The low levels of LiH₁₂¹⁴⁺ as a capped hexagonal antiprism

Nuclei 1–6 (charge 1) are at height z = 0.3, 0.6 from the z axis, at azimuths 0°, 60°, …, 300°; nuclei 7–12 (charge 1) are at height z = −0.3, 0.6 from the z axis, at azimuths 30°, 90°, …, 330°; nucleus 13 (charge 3) is at (0,0,0.66). They are held fixed. An electron in ℝ³, at distances r₁, …, r₁₃ from them, has H = −½Δ − 1/r₁ − … − 1/r₁₂ − 3/r₁₃ in atomic units. Which levels lie below −9.245, and in what order?

Bounds are rounded outwards (lower ones down, upper ones up). Gaps come from the printed bounds, as does the estimate's percentage error, which is rounded down.

The point group C₆v makes the sites within {1–6} and {7–12} equivalent. Its 6 symmetry sectors are named here by a function that belongs to each, about the centroid, (s) being the invariant one and φ the azimuth; (x,y) and (xy) are 2-fold. The second level of (s) is called 2(s). One s orbital on each of the 13 sites spans 3×(s), 2×(x,y), 2×(xy), (cos 3φ) and (sin 3φ), and the 39 p orbitals span 5×(s), 7×(x,y), 6×(xy), 3×(cos 3φ), 3×(sin 3φ) and 2×(sin 6φ).

Charge 3 alone has shells at −9/2, −9/8 and −1/2, and the others add −13.9 at its site. First-order perturbation theory within each shell is uncertified, and its states needn't resemble the true ones. Matched to each sector's levels by rank, it puts 1(s) near −17.95, 2(s) near −10.48, 1(x,y) near −9.094, 3(s) near −7.143, 4(s) near −4.609, 2(x,y) near −4.537 and 1(xy) near −4.419.

By Birman–Schwinger, the levels below −(4.3)²/2 are as many as the eigenvalues above 4.3 of Σ ZᵢPᵢₙ/n, where Zᵢ is site i's charge and Pᵢₙ projects on its shell n of Sturmians (hydrogen orbitals with exponent 4.3) in the inner product of −½Δ + 9.245. Past shell N, replacing 1/n by 0 can only lower that count, and by 1/(N+1) only raise it. The larger count is finite once 15/(N+1) < 4.3, from N = 3 on. Interval arithmetic gives these numbers of levels in each sector, and of states in all:
N | (s) | (x,y) | (xy) | others | states | time
2 | ≥1 | ≥0 | ≥0 | ≥0 | ≥1 | 20 ms
3 | 2–6 | 1–4 | 0–2 | 0–2 | 4–20 | 40 ms
4 | 2–4 | 1–2 | 0–1 | 0 | 4–10 | 60 ms
6 | 4 | 2 | 1 | 0 | 10 | 0.1 s
So exactly 10 states, not counting spin, lie below −9.245.

Moving the exponent from 4.3 until a count changes encloses each level E.
level | N=4 (0.2 s) | N=8 (1.0 s) | N=11 (7.6 s) | functions | last gap/(−E)
1(s) | [−19.7, −18.4] | [−19.389, −19.293] | [−19.367, −19.327] | 653 | 0.2%
2(s) | [−15.7, −13.5] | [−15.18, −15.04] | [−15.150, −15.098] | 653 | 0.3%
3(s) | [−11.5, −8.7] | [−10.67, −10.51] | [−10.630, −10.577] | 653 | 0.5%
4(s) | [−10.6, −7.8] | [−10.412, −10.384] | [−10.4077, −10.4020] | 653 | 0.05%
1(x,y) | [−14.6, −13.0] | [−14.431, −14.404] | [−14.4250, −14.4157] | 1098 | 0.06%
2(x,y) | [−10.7, −7.8] | [−10.386, −10.343] | [−10.379, −10.366] | 1098 | 0.1%
1(xy) | [−10.6, −7.7] | [−10.298, −10.260] | [−10.292, −10.280] | 1092 | 0.1%
Of 14 pairs of levels in different sectors, these columns order 8, 13 and 14. N = 11 proves 1(s) < 2(s) < 1(x,y) < 3(s) < 4(s) < 2(x,y) < 1(xy).

The first excitation, to 2(s), costs between 4.17 and 4.27. Among the pairs of levels in different sectors that the first-order estimate orders, these bounds confirm 14 and reverse none. The estimate −4.419 for 1(xy) is at least 57% too high.

With all lengths times 2, N = 11 gives 1(s) in [−11.74, −11.47], 2(s) in [−9.534, −9.441], 1(x,y) in [−8.845, −8.830], 3(s) in [−7.784, −7.692], 4(s) in [−7.101, −7.085], 2(x,y) in [−7.341, −7.320] and 1(xy) in [−7.305, −7.285]. So on the way 4(s) crosses 2(x,y) and 4(s) crosses 1(xy).